Testing a 2-RDM bound against second-order perturbation theory: two B–H σ bonds and two empty orbitals of the cation B[CH2+] with its B–H3 and B–H4 bonds stretched to 1.55 Å

The cation CH₄B⁺ (SMILES B[CH2+]), with its B–H3 and B–H4 bonds stretched from 1.17 to 1.55 Å. Its heavy atoms lie along z. We keep 4 electrons in 6 localized RHF/6-31G orbitals, and freeze the other 10. Filled in the mean field: 1 = σ(B–H3), 2 = σ(B–H4). Empty: 3 = py(C), 4 = σ*(B–H3), 5 = σ*(B–H4), 6 = px(B).

H = Σ h_pq E_pq + ½ Σ (pq|rs)(E_pq E_rs − δ_qr E_ps), where E_pq = a_p†a_q + b_p†b_q, and a and b annihilate up and down electrons. Our bounds are for this finite model, defined by these rounded integrals, with h_pq = h_qp, (pq|rs) = (qp|rs) = (rs|pq) and all others zero. Repulsion integrals under 12 were replaced by their mean field. All energies are in millihartree.
h11 = −1812, h22 = −1812, h33 = −1208, h44 = −1356, h55 = −1356, h66 = −1542, h12 = −92, h13 = −77, h14 = −101, h15 = −32, h23 = 77, h24 = −32, h25 = −101, h34 = 74, h35 = −74, h45 = −9
(11|11) = 501, (11|22) = 301, (11|33) = 283, (11|44) = 512, (11|55) = 306, (11|66) = 379, (22|22) = 501, (22|33) = 283, (22|44) = 306, (22|55) = 512, (22|66) = 379, (33|33) = 561, (33|44) = 264, (33|55) = 264, (33|66) = 316, (44|44) = 572, (44|55) = 313, (44|66) = 380, (55|55) = 572, (55|66) = 380, (66|66) = 487
(12|12) = 16, (13|13) = 39, (14|14) = 141, (15|15) = 13, (16|16) = 32, (23|23) = 39, (24|24) = 13, (25|25) = 141, (26|26) = 32, (45|45) = 13, (46|46) = 25, (56|56) = 25
(11|12) = 19, (11|13) = 65, (11|14) = −19, (11|24) = 16, (11|25) = 67, (11|35) = −16, (22|12) = 19, (22|14) = 67, (22|15) = 16, (22|23) = −65, (22|25) = −19, (22|34) = 16, (33|12) = −28, (33|13) = −70, (33|14) = 46, (33|23) = 70, (33|25) = 46, (33|34) = 18, (33|35) = −18, (33|45) = −14, (44|12) = 20, (44|13) = 73, (44|14) = −61, (44|23) = −15, (44|24) = 15, (44|25) = 70, (44|35) = −18, (55|12) = 20, (55|13) = 15, (55|14) = 70, (55|15) = 15, (55|23) = −73, (55|25) = −61, (55|34) = 18, (66|12) = 15, (66|13) = 22, (66|14) = 90, (66|23) = −22, (66|25) = 90, (66|34) = 26, (66|35) = −26
(12|13) = 12, (12|15) = 13, (12|23) = −12, (12|24) = 13, (12|45) = 12, (13|14) = −14, (13|23) = −21, (14|25) = 28, (14|34) = 35, (15|45) = 12, (16|26) = 17, (16|46) = 26, (16|56) = 14, (23|25) = 14, (24|45) = 12, (25|35) = −35, (26|46) = 14, (26|56) = 26, (46|56) = 12

To see why a bound on the energy E of the lowest singlet is loose, we weaken the correlation. Let F = Σ ε_p n_p, where ε is the diagonal of the Fock matrix, and replace H by F + λ(H − F). Does the bound get the energy right to second order in λ, and which conditions make it do so? The variational 2-RDM (two-electron reduced density matrix) lower bound, or bootstrap, is a semidefinite program. Its unknowns are the one- and two-body moments (expectation values), and it minimizes ⟨H⟩ under conditions that the true state meets. The moments that it finds, the minimizer, need not be those of any state. They can be taken real, and averaged over spin rotations and the changes of orbitals' signs that leave H unchanged. We start with the sum rules ⟨N⟩ = 4, ⟨E_pq N⟩ = 4⟨E_pq⟩ and ⟨S²⟩ = 0, and with ⟨O†O⟩ ≥ 0 for every O that removes two electrons (the P condition), adds two (Q) or moves one (G). At each step we try further conditions, shortlist them by their results, and from that list keep the cheapest that gains at least three quarters as much as the best, as λ → 0 when we aim at weak coupling and otherwise at λ = 1.

For orbital 1, say, α1 = a1†a1, β1 = b1†b1, α1′ = 1 − α1, n1 = E11, m1 = 2 − n1, S1 is its spin, and s1 and d1 project on single and double occupation. A configuration lists the number of electrons in each orbital. The upper bound comes from a trial state, here the lowest singlet eigenvector, at −5128.517. Its main configurations, with their weights rounded down, are 220000 93.3%, 020200 1.9%, 200020 1.9%, 021100 0.46%, 201010 0.46%, 112000 0.32%. Numbers are computed in floating point unless they are called proved. Proved bounds are rounded outwards. Unproved energies and gains can be off by 1 in their last digit, as we round them so that they add up. Working uses the printed numbers, an expectation value given without working uses the unrounded moments, and a 0 may be a small number rounded.

The ε_p = h_pp + Σ_i [2(pp|ii) − (pi|pi)], summed over filled i, are −725, −725, −154, 126, 126 and −90. The mean-field determinant has ⟨H⟩ = −5074.
Second-order perturbation theory lowers the energy by λ² times the sum over excitations of a squared matrix element divided by the rise in F. That is 141²/1702 ≈ 11.68 for 11→44, 141²/1702 ≈ 11.68 for 22→55, 4·28²/1702 ≈ 1.84 for 12→45, 39²/1142 ≈ 1.33 for 11→33, 39²/1142 ≈ 1.33 for 22→33, 32²/1270 ≈ 0.81 for 11→66, 32²/1270 ≈ 0.81 for 22→66, 2·21²/1142 ≈ 0.77 for 12→33 and 1.21 for the rest, which add up to 31.46.

At λ = 1, ½ and ¼, the lowest singlet's energy less the determinant's, divided by λ², is −54.517, −39.137 and −34.791. The gaps that P, Q and G leave, divided by λ², are 2.972, 0.967 and 0.749. Their limit as λ → 0 comes from another semidefinite program, for the first- and second-order changes in the moments, and is 0.675. It isn't zero, so P, Q and G get even the second-order energy wrong.

Step 1. We aim at weak coupling, and look at λ = ¼, with the lowest eigenvector there as the trial state. We show a few of the moments, rounded, in units of 10⁻⁶. We mostly pick ones that differ a lot from the trial state's, or that a test below depends on.
moment | meaning | trial state | minimizer
d5 | σ*(B–H4) doubly occupied | 535 | 554
m1m2 | holes in σ(B–H3) times holes in σ(B–H4) | 157 | 798
m1n5 | holes in σ(B–H3) times electrons in σ*(B–H4) | 88 | 393
S1·S5 | spin correlation of σ(B–H3) and σ*(B–H4) | 1 | 49
E42² | a pair from σ(B–H4) to σ*(B–H3) | −3686 | −9301
E51² | a pair from σ(B–H3) to σ*(B–H4) | −3686 | −9301
E53m2 | an electron from py(C) to σ*(B–H4), times holes in σ(B–H4) | 454 | 520
Against the trial state, the minimizer changes the terms of H that move no electrons by +0.053. Among the others, it saves most on moving a pair from σ(B–H3) to σ*(B–H4) (−0.018), then a pair from σ(B–H4) to σ*(B–H3) (−0.018), then two electrons from σ(B–H3) and σ(B–H4) to σ*(B–H3) and σ*(B–H4) (−0.014).
With K = n3 + n4 + n5 + n6 electrons excited, ⟨K(K − 1)⟩/⟨K⟩ would be 1 for double excitations alone. It is 1.00 in the trial state and 1.42 in the minimizer, whose excitations come in larger bunches.

To leading order, a double excitation's probability is the square of its amplitude, the moment that moves two electrons from given filled to given empty spin orbitals. So the sum of those squares, divided by half the number of excited electrons, should be at most 1 to that order. It is 0.998 in the trial state and 1.036 in the minimizer, which gets more amplitude than it pays for in excited electrons.

To find the numbered tests, we scan thousands of simple inequalities at the minimizer, and pick a few that it breaks, favouring short ones with a large estimated gain.

Erdahl's T2 condition is ⟨O†O + OO†⟩ ≥ 0 for any sum O of products of a creator followed by two annihilators. The three-body terms cancel.
(1) This tests the amplitude for moving an electron from py(C) to σ*(B–H4) with the T2 operators u = b5†a2a5 and v = b5†a2a3, writing (u,v) for ⟨u†v + vu†⟩.
(u,u) = ⟨α2α5β5′ + α2′α5′β5⟩ = ⟨α5 − α2′α5 + α2′β5 − α5β5⟩ = 590 − 590 + 551 − 554 = −3, which is already impossible
(v,v) = ⟨α2α3β5′ + α2′α3′β5⟩ = ⟨α3 − α2′α3 + α2′β5 − α3β5⟩ = 256 − 163 + 551 − 21 = 623
(u,v) = ⟨a5†a3 − a5†a3α2′ − a5†a3β5⟩ = 122 − 125 − 90 = −93
For O = 6u + v, (O,O) = 36(−3) + 623 + 12(−93) = −601, which is impossible. The trial state gives 167. Mixing in 601/768 ≈ 78% of the trial state would repair it, so alone it can close at most that much of the gap.

(2) W = S2·S5 − S1·S5 vanishes unless σ*(B–H4) has an unpaired electron. If only orbital 2 has one too, W ≥ −¾, and if only 1 has, W ≥ −¼. If both have, W is 0 in the quartet and ±½√3 in the doublets. So, rounding down, W ≥ −⅞ s5.
⟨⅞ s5 + S2·S5 − S1·S5⟩ = ⅞(73) + (−58) − 49 ≈ −43, which is impossible. The trial state gives 29.6.

T1 is like T2, but for products of three annihilators. T2′ extends T2 by letting each of its two squares add its own single annihilators, on any of the same orbitals, to O. Three sets in braces give the orbitals for each of O's three factors. Doublet or quartet limits O to that spin. We can ask that a few orbitals have a positive reduced density matrix, with only the electron numbers and spins that the other orbitals can complete. Its higher moments are new unknowns, shared with any other condition on those orbitals.
A condition's cost is its number of Lagrange multipliers: one for an equation or inequality, and r(r + 1)/2 for each spin block with r rows, which makes 2034 for P, Q and G.
Several candidates are chosen in advance, with each factor on all the filled or all the empty orbitals. They include two blocks of T2′ that we already expect, together, to get the second order right. To search for good orbitals for another condition, we estimate the gains of many choices at the λ that we look at, solve with up to three of the most promising, and list the best at that λ. Other candidates may just take the orbitals of a numbered test. In all we solve with 15 conditions, and list 12.
condition | cost | gap/λ² at 1 | at ½ | at ¼ | as λ → 0
(1) alone | 1 | 2.972 | 0.954 | 0.666 | 0.567
(2) for every choice of orbitals | 120 | 2.954 | 0.963 | 0.718 | 0.599
T1 on {1,2}{1,2}{3,4,5,6} | 146 | 2.972 | 0.934 | 0.737 | 0.674
T2 on {3,4,5,6}†{1,2}{1,2} | 146 | 2.972 | 0.967 | 0.749 | 0.675
doublet T1 on {6}{1,2,4,5}{1,2,3,4,5} | 300 | 2.759 | 0.818 | 0.700 | 0.673
T2′ on {3,4,5,6}†{1,2}{1,2} | 416 | 2.897 | 0.675 | 0.265 | 0.000
density matrix of {2,3,5,6} | 507 | 2.484 | 0.748 | 0.515 | 0.425
T1 on {1,2}{3,4,5,6}{3,4,5,6} | 606 | 2.958 | 0.934 | 0.746 | 0.675
T2′ on {1,2}†{3,4,5,6}{3,4,5,6} | 1068 | 2.939 | 0.674 | 0.287 | 0.097
T2′ on {1,2}†{3,4,5,6}{3,4,5,6} plus T2′ on {3,4,5,6}†{1,2}{1,2} | 1484 | 2.884 | 0.648 | 0.252 | 0.000
T2′ on {1,4,5}†{1,3,4}{2,3,4} | 1549 | 2.478 | 0.704 | 0.497 | 0.420
doublet T1 | 2485 | 1.243 | 0.496 | 0.430 | 0.425
The cheapest that gets the second order right, to these digits, is T2′ on {3,4,5,6}†{1,2}{1,2}. We keep T2′ on {3,4,5,6}†{1,2}{1,2}.

Step 2. We aim at full strength, and look at λ = 1. The unit is now 10⁻⁵.
moment | meaning | trial state | minimizer
d6 | px(B) doubly occupied | 289 | 538
m1m2 | holes in σ(B–H3) times holes in σ(B–H4) | 1140 | 4467
m1n5 | holes in σ(B–H3) times electrons in σ*(B–H4) | 589 | 2369
S3·S6 | spin correlation of py(C) and px(B) | 0 | −21
E41E52 | electrons from σ(B–H3) to σ*(B–H3) and from σ(B–H4) to σ*(B–H4) | −6933 | −9137
Against the trial state, the minimizer changes the terms of H that move no electrons by +7.16. Among the others, it saves most on moving two electrons from σ(B–H3) and σ(B–H4) to σ*(B–H3) and σ*(B–H4) (−1.23), then an electron from σ(B–H3) to py(C) (−0.81), then an electron from σ(B–H4) to py(C) (−0.81).
⟨K(K − 1)⟩/⟨K⟩ is 1.45, against 1.05 in the trial state.

(3) X = α3 + α6 − β6 takes integer values, so X(X − 1) ≥ 0.
⟨½X(X − 1)⟩ = ⟨β6 + α3α6 − α3β6 − α6β6⟩ = 542 + 87 − 101 − 538 = −10, which is impossible. The trial state gives 0.

(4) This tests the amplitude for moving an electron from σ*(B–H3) to σ*(B–H4) with the T2 operators u = b6†b1a6, v = b6†b4a6 and w = b6†b5a6.
(u,u) = ⟨β1α6β6′ + β1′α6′β6⟩ = ⟨α6 − β1′α6 + β1′β6 − α6β6⟩ = 542 − 486 + 482 − 538 = 0
(v,v) = ⟨β4α6β6′ + β4′α6′β6⟩ = ⟨β6 + β4α6 − β4β6 − α6β6⟩ = 542 + 167 − 168 − 538 = 3
(w,w) = ⟨β5α6β6′ + β5′α6′β6⟩ = ⟨β6 + β5α6 − β5β6 − α6β6⟩ = 542 + 167 − 168 − 538 = 3
(u,v) = ⟨b4†b1α6 − b4†b1β6⟩ = −71 − (−60) = −11
(u,w) = ⟨b5†b1α6 − b5†b1β6⟩ = 79 − 95 = −16
(v,w) = ⟨b5†b4α6 − b5†b4β6⟩ = −87 − (−57) = −30
For O = u + v + w, (O,O) = 0 + 3 + 3 + 2(−11) + 2(−16) + 2(−30) = −108, which is impossible. The trial state gives 0.

Braces limit O to some orbitals.
We solve with 10 conditions, and list 8.
condition | cost | gap/λ² at 1 | at ½ | at ¼ | as λ → 0
(4) with any coefficients | 6 | 2.867 | 0.674 | 0.265 | 0.000
density matrix of {3,6} | 15 | 2.885 | 0.674 | 0.265 | 0.000
T1 on {1,2}{1,2}{3,4,5,6} | 146 | 2.897 | 0.674 | 0.265 | 0.000
quartet T1 | 210 | 2.897 | 0.675 | 0.265 | 0.000
T1 on {1,2}{3,4,5,6}{3,4,5,6} | 606 | 2.868 | 0.666 | 0.262 | 0.000
T2′ on {1,2,6} | 606 | 2.850 | 0.584 | 0.222 | 0.000
T2 on {1,2}†{1,2}{3,4,5,6} | 664 | 2.770 | 0.562 | 0.231 | 0.000
doublet T1 | 2485 | 1.209 | 0.334 | 0.141 | 0.000
We keep doublet T1.

Step 3. We aim at full strength, and look at λ = 1.
moment | meaning | trial state | minimizer
d6 | px(B) doubly occupied | 289 | 374
m1m2 | holes in σ(B–H3) times holes in σ(B–H4) | 1140 | 2407
m1n5 | holes in σ(B–H3) times electrons in σ*(B–H4) | 589 | 1237
E41E52 | electrons from σ(B–H3) to σ*(B–H3) and from σ(B–H4) to σ*(B–H4) | −6933 | −8098
E64E56 | electrons from σ*(B–H3) to px(B) and from px(B) to σ*(B–H4) | 5 | −58
Against the trial state, the minimizer changes the terms of H that move no electrons by +3.01. Among the others, it saves most on moving two electrons from σ(B–H3) and σ(B–H4) to σ*(B–H3) and σ*(B–H4) (−0.65), then a pair from σ(B–H3) to σ*(B–H3) (−0.30), then a pair from σ(B–H4) to σ*(B–H4) (−0.30).
⟨K(K − 1)⟩/⟨K⟩ is 1.23, against 1.05 in the trial state.

(5) This tests the amplitude for moving an electron from σ*(B–H3) to σ*(B–H4) with the T2 operators u = b6†b5a6, v = α6a4 and w = β6a4.
(u,u) = ⟨β5α6β6′ + β5′α6′β6⟩ = ⟨β6 + β5α6 − β5β6 − α6β6⟩ = 378 + 73 − 74 − 374 = 3
(v,v) = ⟨α4α6 + α4′α6⟩ = ⟨α6⟩ = 378
(w,w) = ⟨α4β6 + α4′β6⟩ = ⟨β6⟩ = 378
(u,v) = ⟨−a6†b5†b6a4⟩ = 33
(u,w) = ⟨a6†b5†b6a4⟩ = −33
(v,w) = ⟨α6β6⟩ = 374
For O = u − v + w, (O,O) = 3 + 378 + 378 − 2(33) + 2(−33) − 2(374) = −121, which is impossible. The trial state gives 0.

We solve with 9 conditions, and list 7.
condition | cost | gap/λ² at 1 | at ½ | at ¼ | as λ → 0
(5) alone | 1 | 1.177 | 0.332 | 0.141 | 0.000
T1 on {1,2}{3,4,5,6}{3,4,5,6} | 606 | 1.209 | 0.334 | 0.141 | 0.000
T2 on {1,2}†{1,2}{3,4,5,6} | 664 | 1.151 | 0.267 | 0.098 | 0.000
T2 on {3,4,5,6}†{1,2}{3,4,5,6} | 2608 | 1.000 | 0.229 | 0.084 | 0.000
all of T1 | 2695 | 1.209 | 0.334 | 0.141 | 0.000
T2 on {1,2,4,5}†{1,4,5}{2,3,4,5} | 3906 | 0.567 | 0.113 | 0.041 | 0.000
T2′ on {1,2,4,5}†{1,2,5}{1,2,3,4} | 4761 | 0.526 | 0.114 | 0.044 | 0.000
We keep T2 on {1,2,4,5}†{1,4,5}{2,3,4,5}.

Step 4. We aim at full strength, and look at λ = 1.
moment | meaning | trial state | minimizer
d6 | px(B) doubly occupied | 289 | 332
m1m2 | holes in σ(B–H3) times holes in σ(B–H4) | 1140 | 1586
m2n6 | holes in σ(B–H4) times electrons in px(B) | 609 | 873
S3·S6 | spin correlation of py(C) and px(B) | 0 | 7
E41E52 | electrons from σ(B–H3) to σ*(B–H3) and from σ(B–H4) to σ*(B–H4) | −6933 | −7410
Against the trial state, the minimizer changes the terms of H that move no electrons by +1.67. Among the others, it saves most on moving two electrons from σ(B–H3) and σ(B–H4) to σ*(B–H3) and σ*(B–H4) (−0.27), then an electron from σ(B–H3) to py(C) (−0.22), then a pair from σ(B–H4) to py(C) (−0.19).

(6) W = S1·S6 − 3 S3·S6 vanishes unless px(B) has an unpaired electron. If only orbital 1 has one too, W ≥ −¾, and if only 3 has, W ≥ −¾. If both have, W is −½ in the quartet and ½ ± ½√13 in the doublets. So, rounding down, W ≥ −(11/8) s6.
⟨(11/8) s6 + S1·S6 − 3 S3·S6⟩ = (11/8)(4) + (−6) − 3(7) = −21.5, which is impossible. The trial state gives 0.

(7) The spin of py(C) can couple to px(B) only while that holds one electron, and S3·S6 is −¾ in a singlet and ¼ in a triplet. So S3·S6 ≤ ¼ s6.
⟨¼ s6 − S3·S6⟩ = ¼(4) − 7 = −6, which is impossible. The trial state gives 0.

condition | cost | gap/λ² at 1 | at ½ | at ¼ | as λ → 0
(7) for every choice of orbitals | 30 | 0.564 | 0.111 | 0.040 | 0.000
(6) for every choice of orbitals | 120 | 0.563 | 0.111 | 0.040 | 0.000
T1 on {1,2}{3,4,5,6}{3,4,5,6} | 606 | 0.567 | 0.113 | 0.041 | 0.000
T2 on {1,2}†{1,2}{3,4,5,6} | 664 | 0.567 | 0.113 | 0.041 | 0.000
T2 on {1,2,3,4,5}†{1,3,4,5}{2,3,4,5} | 7945 | 0.269 | 0.034 | 0.006 | 0.000
We keep T2 on {1,2,3,4,5}†{1,3,4,5}{2,3,4,5}.

At λ = 1 the gap is now 0.269, and the error in the second-order energy has gone from 0.675 to 0.000. Leaving out each addition in turn would lose 0.000, 0.443, 0.000 and 0.298 at λ = 1. For comparison, P, Q and G would leave 1.243 with all of T1 at a cost of 2695, or 0.078 with all of T2′ at a cost of 30201.

For the conditions that we kept, the Lagrange multipliers write H as a constant plus terms with nonnegative expectation values (a sum-of-squares certificate, too long to print). Rounding them and the trial state, checking in exact arithmetic and rounding the result outwards proves −5128.787 ≤ E ≤ −5128.517.
Evaluating the certificate in the trial state shows where the remaining gap is, rounded so as to add up: 0.061 in P, 0.067 in G, 0.061 in doublet T1 and 0.080 in T2 on {1,2,3,4,5}†{1,3,4,5}{2,3,4,5}. The other conditions have under 0.001 each.